The magnetization curve of the spin-½ Heisenberg kagome strip

Each cell n ∈ ℤ has spins aₙ, bₙ, cₙ, dₙ and fₙ of length ½ (ħ = 1), and

H = H₀ − h Sᶻ_total, with H₀ = Σₙ [aₙ·cₙ + bₙ·cₙ + cₙ·dₙ + cₙ·fₙ + 0.5 (aₙ·dₙ + bₙ·fₙ) + dₙ·aₙ₊₁ + fₙ·bₙ₊₁].

Bound M, the ground state's Sᶻ per cell, for h ≥ 0.

Bounds on energies, M and h are rounded outwards (lower ones down, upper ones up). Widths come from the printed bounds.

Let e(h) be the ground-state energy per cell. At h = 2.25, the translates of

K = a₁·c₁ + b₁·c₁ + c₁·d₁ + c₁·f₁ + 0.5 a₁·d₁ + 0.5 b₁·f₁ + d₁·a₂ + f₁·b₂ − 1.5 aᶻ₁ − 0.75 aᶻ₂ − 1.5 bᶻ₁ − 0.75 bᶻ₂ − 2.25 cᶻ₁ − 2.25 dᶻ₁ − 2.25 fᶻ₁

add up to H. The lowest sectors of K begin at −4.015 for total Sᶻ = ½ (35 states), −4.238 for 3/2 (21), −4.336 for 5/2 (7) and −3.875 for 7/2 (1). So e(2.25) ≥ −4.336.

Below, L ≤ e comes in the same way from clusters of up to eleven spins, with optimized weights. These are separate certificates, which are not printed, and L(2.25) = −4.2735 improves on the bound from K. A matrix-product state with ⟨H₀⟩ ≤ ε and magnetization m (both rounded safely) gives e ≤ U = ε − hm, rounded up. Reversing all spins shows that M ≥ 0 for h > 0. A ground state at h is a trial state at h′, so (h′ − h)M ≤ U(h) − L(h′), and the best h′ on each side gives the last column. A cluster certificate proves M = 2.5 for h > 2.781.

h | ε | m | U | L | proved M
0 | −2.2976 | 0 | −2.2976 | −2.347 | within ±0.22
0.25 | −2.286 | 0.0917 | −2.3089 | −2.361 | 0 to 0.31
0.5 | −2.247 | 0.1947 | −2.3443 | −2.404 | 0 to 0.46
0.75 | −2.1457 | 0.3525 | −2.41 | −2.463 | 0.09 to 0.65
1 | −2.029 | 0.5 | −2.529 | −2.571 | 0.26 to 1.06
1.25 | −0.8962 | 1.5 | −2.7712 | −2.793 | 0.80 to 1.51
1.5 | −0.8962 | 1.5 | −3.1462 | −3.15171 | 1.412 to 1.504
1.75 | −0.8962 | 1.5 | −3.5212 | −3.5233 | 1.477 to 1.505
2 | −0.8962 | 1.5 | −3.8962 | −3.8979 | 1.491 to 1.510
2.25 | −0.8962 | 1.5 | −4.2712 | −4.2735 | 1.495 to 1.560
2.5 | −0.5555 | 1.6368 | −4.6475 | −4.661 | 1.49 to 1.96
2.75 | 1.0343 | 2.2416 | −5.1301 | −5.1368 | 1.87 to 2.48
3 | 1.75 | 2.5 | −5.75 | −5.75 | 2.5

The trial energy −0.8962 − 1.5h exceeds L(1.25) by at most 0.0218 and L(2.25) by at most 0.0023, so 1.5 − 0.0218/(h − 1.25) ≤ M ≤ 1.5 + 0.0023/(2.25 − h) in between. For 1.5 ≤ h ≤ 2, this keeps M within 1.412 to 1.510, where 3/2 is 3/5 of saturation. The trial state at h = 1.25 has, averaged over n, ⟨aᶻₙ⟩ = 0.423, ⟨bᶻₙ⟩ = 0.423, ⟨cᶻₙ⟩ = −0.191, ⟨dᶻₙ⟩ = 0.423, ⟨fᶻₙ⟩ = 0.423, ⟨aₙ·cₙ⟩ = −0.355, ⟨bₙ·cₙ⟩ = −0.355, ⟨cₙ·dₙ⟩ = −0.355, ⟨cₙ·fₙ⟩ = −0.355, ⟨aₙ·dₙ⟩ = 0.246, ⟨bₙ·fₙ⟩ = 0.246, ⟨dₙ·aₙ₊₁⟩ = 0.138 and ⟨fₙ·bₙ₊₁⟩ = 0.138.

At h = 1.75, the rows 1.5 and 2.25 give (−3.15171 + 3.5212)/0.25 ≤ M ≤ (−3.5212 + 4.2735)/0.5. That interval depends on the cluster (a run of sites in the order a₁, b₁, c₁, d₁, f₁, a₂, …) as follows. The row a₁…b₂ beats the −4.336 of K on the same cluster, because K has simple weights in place of the optimal ones.

best of up to three clusters of each length, by the sum of both L | L(1.5) | L(2.25) | M(1.75) | width, as a part of saturation | time
a₁…b₂ | −3.184 | −4.334 | 1.34 to 1.63 | 12% | 0.09 s
a₁…c₂ | −3.179 | −4.2807 | 1.36 to 1.52 | 6.4% | 0.2 s
c₁…a₃ | −3.166 | −4.2793 | 1.420 to 1.517 | 3.9% | 0.3 s
c₁…b₃ | −3.1545 | −4.2784 | 1.466 to 1.515 | 2.0% | 0.4 s
first table (up to 11 spins) | −3.15171 | −4.2735 | 1.477 to 1.505 | 1.1% | 0.9 s

The rounded table can't prove an exactly flat plateau, but it limits how wide one can be. A state of magnetization M has ⟨H₀⟩ ≥ L + hM for every row of the first table. To be a ground state it must lie at or below every trial energy, which is possible only between the fields listed here for chosen values of M.

M | ⟨H₀⟩ ≥ | lowest h | highest h
1/2 | −2.071 | (−2.071 + 2.247)/(0.5 − 0.1947) ≥ 0.57 | (−0.8962 + 2.071)/(1.5 − 0.5) ≤ 1.18
3/2 | −0.8979 | (−0.8979 + 2.029)/(1.5 − 0.5) ≥ 1.13 | (−0.5555 + 0.8979)/(1.6368 − 1.5) ≤ 2.51